Lehmann's and Ritz's bounds from two functions for a Coulomb-plus-quadratic potential in five dimensions

(a) A particle in five dimensions has H = −∇² + V with V = r²/20 − 10/r (ħ²/2m = 1). E₀ < E₁ < … are its levels with angular momentum ℓ = 1. Enclose E₀ and E₁ with 2 × 2 matrices.
(b) As in (a), with V = r²/20 − 16/r.

Bounds, including those on roots, are rounded outwards (lower ones down, upper ones up). Percentage gaps come from the rounded numbers as printed.

(a) Writing ψ = rYf(r), with Y a spherical harmonic, makes f a radial function in 7 dimensions, with ∇²f = f″ + 6f′/r and weight r⁶.

The Coulomb potential V₀ = −15/r has levels eₙ = −225/(4(n + 3)²). Since
  r(V − V₀ − 2) = r³/20 − 2r + 5 = (r − 4)²(r/20 + 1/5) + (1/5)(r − 3)² ≥ 0
min–max gives E₂ ≥ −9/4 + 2 = −1/4.

Put K = H + 1/4, and take χ₁ = φ = e^(−3r/2) and χ₂ = rφ. Then Kχ₁ = (r²/20 − 2 − 1/r)φ and Kχ₂ = (r³/20 − 2r + 2 − 6/r)φ. Averaging over the normalized φ², ⟨rⁿ⁺¹⟩/⟨rⁿ⟩ = (n + 7)/3, so ⟨1/r²⟩ = 3/10, ⟨1/r⟩ = 1/2, ⟨r⟩ = 7/3, ⟨r²⟩ = 56/9, ⟨r³⟩ = 56/3, ⟨r⁴⟩ = 560/9, ⟨r⁵⟩ = 6160/27 and ⟨r⁶⟩ = 24640/27. Then
  A₁₁ = (χ₁, Kχ₁) = ⟨r²/20 − 2 − 1/r⟩ = 14/45 − 2 − 1/2 = −197/90
  A₁₂ = (χ₁, Kχ₂) = ⟨r³/20 − 2r + 2 − 6/r⟩ = 14/15 − 14/3 + 2 − 3 = −71/15
  A₂₂ = (χ₂, Kχ₂) = ⟨r⁴/20 − 2r² + 2r − 6⟩ = 28/9 − 112/9 + 14/3 − 6 = −32/3
  B₁₁ = (Kχ₁, Kχ₁) = ⟨r⁴/400 − r²/5 − r/10 + 4 + 4/r + 1/r²⟩ = 7/45 − 56/45 − 7/30 + 4 + 2 + 3/10 = 224/45
  B₁₂ = (Kχ₁, Kχ₂) = ⟨r⁵/400 − r³/5 + r²/20 + 37r/10 − 2 + 10/r + 6/r²⟩ = 77/135 − 56/15 + 14/45 + 259/30 − 2 + 5 + 9/5 = 2857/270
  B₂₂ = (Kχ₂, Kχ₂) = ⟨r⁶/400 − r⁴/5 + r³/5 + 17r²/5 − 8r + 28 − 24/r + 36/r²⟩ = 308/135 − 112/9 + 56/15 + 952/45 − 56/3 + 28 − 12 + 54/5 = 3086/135
and the overlaps are S = [[1, 7/3], [7/3, 56/9]]. A is negative definite, with determinant 637/675.

Write E = −1/4 − s. Ritz's det(A + sS) = 0 is 1575s² − 4450s + 1911 = 0, with roots of at least 2.29722 and 0.52817. Lehmann's det(B + sA) = 0 is 68796s² − 215880s + 132719 = 0, with roots of at most 2.29875 and 0.83923. The latter is Ritz's method for 1/K on the vectors Kχ, and gives lower bounds on E₀ and E₁, since K has no third negative level.

So −2.54875 ≤ E₀ ≤ −2.54722 and −1.08923 ≤ E₁ ≤ −0.77817, gaps of 0.089% and 18% of the numerical spacing. The uncertified numerical values are −2.548241 and −0.823837.

(b) The Coulomb potential V₀ = −18/r has levels eₙ = −81/(n + 3)². Since
  r(V − V₀ − 16/15) = r³/20 − 16r/15 + 2 = (r − 8/3)²(r/20 + 4/15) + 14/135 ≥ 0
min–max gives E₂ ≥ −81/25 + 16/15 = −163/75 > −9/4.

Put K = H + 9/4, and take χ₁ = φ = e^(−2r) and χ₂ = rφ. Then Kχ₁ = (r²/20 − 7/4 − 4/r)φ and Kχ₂ = (r³/20 − 7r/4 − 6/r)φ. Averaging over the normalized φ², ⟨rⁿ⁺¹⟩/⟨rⁿ⟩ = (n + 7)/4, so ⟨1/r²⟩ = 8/15, ⟨1/r⟩ = 2/3, ⟨r⟩ = 7/4, ⟨r²⟩ = 7/2, ⟨r³⟩ = 63/8, ⟨r⁴⟩ = 315/16, ⟨r⁵⟩ = 3465/64 and ⟨r⁶⟩ = 10395/64. Then
  A₁₁ = (χ₁, Kχ₁) = ⟨r²/20 − 7/4 − 4/r⟩ = 7/40 − 7/4 − 8/3 = −509/120
  A₁₂ = (χ₁, Kχ₂) = ⟨r³/20 − 7r/4 − 6/r⟩ = 63/160 − 49/16 − 4 = −1067/160
  A₂₂ = (χ₂, Kχ₂) = ⟨r⁴/20 − 7r²/4 − 6⟩ = 63/64 − 49/8 − 6 = −713/64
  B₁₁ = (Kχ₁, Kχ₁) = ⟨r⁴/400 − 7r²/40 − 2r/5 + 49/16 + 14/r + 16/r²⟩ = 63/1280 − 49/80 − 7/10 + 49/16 + 28/3 + 128/15 = 75517/3840
  B₁₂ = (Kχ₁, Kχ₂) = ⟨r⁵/400 − 7r³/40 − r²/5 + 221r/80 + 7 + 21/(2r) + 24/r²⟩ = 693/5120 − 441/320 − 7/10 + 1547/320 + 7 + 7 + 64/5 = 152021/5120
  B₂₂ = (Kχ₂, Kχ₂) = ⟨r⁶/400 − 7r⁴/40 + 197r²/80 + 21 + 36/r²⟩ = 2079/5120 − 441/128 + 1379/160 + 21 + 96/5 = 234391/5120
and the overlaps are S = [[1, 7/4], [7/4, 7/2]]. A is negative definite, with determinant 213703/76800.

Write E = −9/4 − s. Ritz's det(A + sS) = 0 is 33600s² − 203200s + 213703 = 0, with roots of at least 4.692 and 1.355. Lehmann's det(B + sA) = 0 is 31261696s² − 193910144s + 210123895 = 0, with roots of at most 4.804 and 1.4.

So −7.054 ≤ E₀ ≤ −6.942 and −3.650 ≤ E₁ ≤ −3.605, gaps of 3.3% and 1.3% of the numerical spacing. The uncertified numerical values are −7.0144 and −3.6367.